Is there a complete gap above band 4 of a tetragonal lattice with space group P4/nbm?

An atom in the infinite continuum has H = −∇² + V with

V = −1.5 cos z − (sin 2x cos y sin z − cos x sin 2y sin z).

The coordinates are the phases bᵢ·r of the cell's reciprocal basis, so ∇² = ∂x² + ∂y² + 0.75∂z², with energies in units of ħ²b₁²/2m. Reciprocal vectors G = (h, j, l) have integer entries, and |G|² = h² + j² + 0.75l². Bound Δ = min E₅(k) − max E₄(k), over the whole Brillouin zone of the primitive cell.

Bounds are rounded outwards (lower ones down, upper ones up), and squared distances are rounded up. Percentages and bounds on Δ come from the printed numbers, unless marked “before rounding” or “by slope”.

Term by term V ≥ −(1.5×1 + 1×2) = −3.5, and subdividing the cell proves V ≥ v = −2.15.

Symmetry and time reversal leave 1/16 of the zone, a polyhedron with corners Γ = (0, 0, 0), Z = (0, 0, 1/2), X = (1/2, 0, 0), R = (1/2, 0, 1/2), M = (1/2, 1/2, 0) and A = (1/2, 1/2, 1/2), where |k|² ≤ 11/16. Plane waves up to a cutoff give upper bounds. On the rest H(k) ≥ d(G) = (|G| − |k|max)² − 2.15. If every d exceeds 1, subtracting Σ V|G⟩⟨G|V/(d − 1) over them (Schur) gives a lower matrix, whose levels below 1 are lower bounds at every k. Where a coarse search puts the edges, the two matrices give:

G² up to | waves | least d | E₄ at R | E₅ at Γ
3 | 29 | (√4 − 0.829)² − 2.15 ≈ −0.8 | ≤ 0.541, no lower bound | ≤ 0.251, no lower bound
5.75 | 81 | (√6.75 − 0.829)² − 2.15 ≈ 0.98 | ≤ 0.419, no lower bound | ≤ 0.199, no lower bound
9.75 | 147 | (√10 − 0.829)² − 2.15 ≈ 3.3 | [0.385, 0.403] | [0.183, 0.198]
14.75 | 277 | (√15.75 − 0.829)² − 2.15 ≈ 7.7 | [0.3946, 0.3967] | [0.19325, 0.19337]
20 | 455 | (√20.75 − 0.829)² − 2.15 ≈ 11.7 | [0.394857, 0.394907] | [0.193315, 0.193321]

With 455 waves, the symmetry points and corners show that Δ ≤ 0.194 − 0.394 = −0.2:

k | levels for V = 0 | lower bands, roughly | E₄ | E₅
Γ | 0, 3/4 (×2), 1 (×4) | −0.83, 0.15, 0.15 | [0.150, 0.151] | [0.193, 0.194]
Z | 3/16 (×2), 19/16 (×8) | −0.83, 0.15, 0.15 | [0.154, 0.155] | [0.197, 0.198]
X | 1/4 (×2), 1 (×4) | −0.58, −0.58, 0.39 | [0.390, 0.391] | [0.414, 0.415]
R | 7/16 (×4), 23/16 (×8) | −0.58, −0.58, 0.39 | [0.394, 0.395] | [0.418, 0.419]
M | 1/2 (×4), 5/4 (×8) | −0.34, −0.34, −0.33 | [−0.326, −0.325] | [0.878, 0.879]
A | 11/16 (×8) | −0.34, −0.34, −0.32 | [−0.322, −0.321] | [0.810, 0.811]

In between, use that H(k) − |k|² is affine in k. Cut the domain into eight cells and freeze the four lowest states of each centre. Their top Ritz value is at least E₄ and convex in k, so the corners prove E₄ ≤ 0.868, as the worst cell keeps the better bound that the same test gave on a larger cell, from which it was cut:

corners (worst 6 cells) | top Ritz value there | bound kept from a larger cell
(1/4, 1/4, 1/4), Z, R, A | 0.311, 1.143, 0.415, −0.311 | 0.868 on Γ, Z, R, A
Γ, (1/4, 0, 0), (1/4, 1/4, 0), (1/4, 1/4, 1/4) | 0.183, 0.239, 0.767, 0.792 | –
Γ, X, R, (1/4, 1/4, 1/4) | 0.209, 0.442, 0.495, 0.775 | –
Γ, Z, R, (1/4, 1/4, 1/4) | 0.254, 0.213, 0.450, 0.775 | –
(1/4, 0, 0), X, (1/4, 1/4, 0), (1/4, 1/4, 1/4) | 0.708, 0.409, 0.285, 0.310 | –
(1/4, 1/4, 1/4), X, R, A | 0.287, 0.478, 0.438, −0.291 | –

For E₅, cut the domain afresh, and in each cell add to the lower matrix a large multiple of the projector on the centre's four lowest states. That has rank four, so the least eigenvalue μ is still at most E₅. For any point c, μ − |k − c|² is concave in k, so its least value at the corners bounds the whole cell. With rounded entries this gives E₅ ≥ 0.134:

corners (worst 6 cells) | μ there | c | squared distance to c | least difference
Γ, X, M, A | 0.149, 0.402, 0.867, 0.716 | (0.04, 0.04, 0.04) | 0.005, 0.215, 0.425, 0.582 | 0.134
(1/4, 1/4, 1/4), Z, R, A | 0.492, 0.153, 0.406, 0.806 | Z | 0.172, 0, 0.250, 0.500 | 0.153
Γ, (0, 0, 1/4), (1/4, 0, 1/4), (1/4, 1/4, 1/4) | 0.164, 0.166, 0.457, 0.282 | (0.01, 0.01, 0.12) | 0.011, 0.013, 0.071, 0.128 | 0.153
(0, 0, 1/4), Z, (1/4, 0, 1/4), (1/4, 1/4, 1/4) | 0.166, 0.168, 0.457, 0.282 | (0.01, 0.01, 0.37) | 0.011, 0.013, 0.069, 0.126 | 0.155
Γ, X, (1/4, 0, 1/4), (1/4, 1/4, 1/4) | 0.162, 0.390, 0.449, 0.282 | (0.04, 0.04, 0.04) | 0.005, 0.215, 0.079, 0.122 | 0.157
(1/4, 0, 1/4), Z, R, (1/4, 1/4, 1/4) | 0.448, 0.166, 0.394, 0.282 | (0.04, 0.04, 0.46) | 0.079, 0.005, 0.215, 0.122 | 0.160

Conversely, E₄ ≥ 0.5017 at about (0.203, 0.148, 0), found by the bisection below, and E₅ ≤ 0.193321 at Γ, so Δ ≤ −0.308379. The slack is the distance to that, as a share of its size. Now bisect the worst cell repeatedly, each half keeping its parent's bound if that is better. Here the corner values and distances aren't rounded. For comparison, the last column uses only that √(E + 2.15) has slope at most 1 in k, with at least as many cells.

cells | max E₄ ≤ | min E₅ ≥ | Δ ≥ | slack | time | Δ ≥, by slope
3 + 3 | 1.181 | −0.346 | −1.527 | 395% | 0.5 s | −2.968
8 + 8 | 0.868 | 0.143 | −0.725 | 135% | 1.7 s | −2.113
40 + 40 | 0.705 | 0.167 | −0.538 | 74% | 9.3 s | −1.159
200 + 200 | 0.539 | 0.182 | −0.357 | 16% | 50 s | −0.640
800 + 800 | 0.5078 | 0.1928 | −0.3150 | 2.1% | 180 s | −0.441

So −0.3150 ≤ Δ ≤ −0.308379, and the bands overlap. Before rounding, the cutoff's uncertainty in the two levels behind the upper bound makes up 1.5% of this interval. The cells that could still hold the edges are too spread out to locate them. The symmetry points and corners alone overestimate Δ by at least 0.193 − 0.395 + 0.3083 = 0.1063.

The same proof at other depths gives:

V scaled by | max E₄ | min E₅ | Δ
0.5 | [0.931, 0.949] | [0.629, 0.645] | [−0.320, −0.286]
1 | [0.5017, 0.5078] | [0.1928, 0.193321] | [−0.3150, −0.308379]
1.5 | [−0.103, −0.047] | [−0.401, −0.389] | [−0.354, −0.286]
2 | [−0.761, −0.705] | [−1.012, −1.001] | [−0.307, −0.240]